Second-order bounds on the quadrupole moment Θ_xx of 4-chloropyridine

4-Chloropyridine, C₅H₄ClN, is the planar ring N–CH–CH–C(Cl)–CH–CH, numbered 1 to 6 in that order, with Cl7 on C4. The ring atoms lie on a circle in the yz plane, with z pointing from its centre to N1 and numbers increasing from +z towards +y, and outside bonds are radial. Its bonds, and their symmetric copies, are N1–C2 = 1.33, C2–C3 = 1.40, C3–C4 = 1.40, C4–Cl7 = 1.74 and C–H = 1.09 Å. Ĥ is the Coulomb Hamiltonian of 8 π electrons (50 more are frozen) in 7 orbitals: π₁² π₂² π₃² π₄² of Hartree–Fock (RHF) in cc-pVDZ, and the 3 virtual π combinations closest to the STO-3G space. Its rounded integrals define a finite-basis problem, not the continuum one. Energies are in Eh, with totals counted from E(RHF) = −705.631 Eh. The Fock levels are π₁ −0.567 (20% on C4), π₂ −0.499 (61% on Cl7), π₃ −0.373 (25% on C4), π₄ −0.360 (26% each on C3 and C5), π₅ 0.194 (35% on C4), π₆ 0.211 (26% each on C2 and C6) and π₇ 0.430. Percentages are uncertified weights of orbitals on atoms and, below, of vectors in excitations i → a of the RHF determinant (only the largest are listed).

ψ is the lowest of 260 ¹A₁ states (in C₂v), and A is the quadrupole moment Θ_xx, ½Σq(3x² − r²) over all charges q, about the centre of nuclear charge (in ea₀²). Operators are projected on these states. Enclose ⟨A⟩ in ψ with a width quadratic in the error of the trial states φ: configuration interaction truncated by excitation rank. A sharp floor under the second level may be used. Bounds are rounded outwards. Widths are taken from the printed bounds; other table entries, intermediate steps and diagnostics use unrounded values.

As exceptions, shares of the width and ratios quoted in the text come from the printed numbers. The bound s on the sine of φ's angle to ψ is rounded up.

The one-electron matrix of A has the rounded eigenvalues −0.9, 1.54, 1.57, 5.76, 5.99, 7.4, 8.21, and the nuclei and frozen electrons add −35.99. Filling the unrounded ones from either end with 4 pairs gives A₋ = −20.1 ≤ A ≤ A₊ = 18.8. The second ¹A₁ level (37% π₃ → π₅), rounded down, is β = 0.296. A verified Cholesky factorization of Ĥ − β plus a rank-one term proves that only ψ lies below it (this step needs the whole matrix, and is not timed below). Let E and a be the means in φ, r = (Ĥ − E)φ, σ = ‖r‖ and f = (A − a)φ. By Temple and Eckart, the sine of φ's angle to ψ is at most s = σ/√(σ² + (β − E)²).

For x ⊥ φ, subtracting [Ĥ, |x⟩⟨φ| − |φ⟩⟨x|] from A leaves ⟨A⟩ unchanged since ψ is an eigenstate (the hypervirial theorem). In φ, the mean becomes a′ = a − 2⟨r, x⟩ and the spread ρ = ‖f − Kx‖, where K is Ĥ − E projected off φ. Splitting ψ along and across φ then puts ⟨A⟩ between a′ ∓ 2sρ + s²(A∓ − a′ ∓ 2σ‖x‖), and solving Kx ≈ f removes the term linear in s.

CISDTQ has E = −0.0710 and σ = 0.009769, so s = 0.009769/√(0.009769² + 0.3670²) ≈ 0.0267. It has a = −2.4685, ‖f‖ = 3.792 and ⟨r, f⟩ = −2.76×10⁻⁵. On f, K has mean 0.49894 and root mean square 0.51184, so the best multiple is x = (0.49894/0.51184²) f = 1.90 f, with ρ = 3.792×√(1 − (0.49894/0.51184)²) ≈ 0.846. With x minimizing ρ among m vectors f, Kf, …:
m | ms | ρ | ‖x‖ | a′ | 2sρ | lower | upper
0 | – | 3.79 | 0 | −2.4685 | 0.202 | −2.69 | −2.25
1 | 1 | 0.846 | 7.22 | −2.4684 | 0.0450 | −2.53 | −2.40
2 | 4 | 0.332 | 7.77 | −2.4670 | 0.0177 | −2.498 | −2.434
4 | 8 | 0.0895 | 7.92 | −2.4681 | 0.00476 | −2.486 | −2.448
8 | 11 | 0.00542 | 7.94 | −2.4681 | 0.000288 | −2.481 | −2.452
16 | 16 | 3.58×10⁻⁵ | 7.94 | −2.4681 | 1.90×10⁻⁶ | −2.481 | −2.452

At m = 8 the bounds are −2.4681 − 0.000288 − 0.000708×(17.63 + 0.16) and −2.4681 + 0.000288 + 0.000708×(21.27 + 0.16). The two terms in ρ are then 2.0% of the width, against 92% at m = 0. The last x is 47% π₄ → π₆, 24% π₂ → π₅ and 14% π₃ → π₅, and its largest contributions to a′ − a are 0.00013 (π₁² π₃² π₄² → π₅² π₆² π₇²), 0.00011 (π₁² π₂ π₃ π₄² → π₅² π₆² π₇²) and −8.5×10⁻⁵ (π₁² π₃ π₄² → π₅ π₆² π₇²).

Diagonalization gives −2.468, from which these errors are counted. Each row uses the first m within 15% of its best width, and the last column divides its width by 0.183, the distance from RHF's −2.651 to the uncertified true −2.468 (A₋ or A₊ marks a bound no better than that):
φ | dimension | σ | s | error of a | of the last a′ | width at m = 0 | m used | lower | upper | relative width
RHF | 1 | 0.235 | 0.622 | −0.18 | −0.21 | 28 | 2 | −13 | 9 | 120
CISD | 51 | 0.0783 | 0.212 | −0.028 | −0.013 | 5.1 | 4 | −3.4 | −1.4 | 11
CISDT | 134 | 0.0709 | 0.192 | −0.023 | −0.0099 | 4.5 | 4 | −3.3 | −1.6 | 9.3
CISDTQ | 222 | 0.00977 | 0.0267 | −0.00053 | −9.9×10⁻⁵ | 0.44 | 8 | −2.481 | −2.452 | 0.16
CISDTQ5 | 253 | 0.00943 | 0.0257 | −0.00041 | −9.0×10⁻⁵ | 0.43 | 8 | −2.481 | −2.453 | 0.15

From CISD to CISDTQ5, s falls 8.2-fold, the plain width 12-fold and the corrected one 71-fold. The RHF value, −2.6512, is first excluded by CISDTQ, and CISDTQ5 proves that correlation in this space raises ⟨A⟩ by 0.170 to 0.199 ea₀². ⟨A⟩ is negative, as CISD is the first to prove. Of the uncertified shift, 0.183, changes of occupation (chiefly π₃ −0.068, π₄ −0.080, π₅ +0.085, π₆ +0.080 and π₇ +0.034) supply 0.096. The other 0.087 is off-diagonal, A_pq times the density matrix, with its largest terms from π₄–π₆ (2×2.15×0.0162 ≈ 0.070), π₃–π₅ (2×1.38×(−0.0224) ≈ −0.062) and π₂–π₃ (2×0.896×0.0296 ≈ 0.053).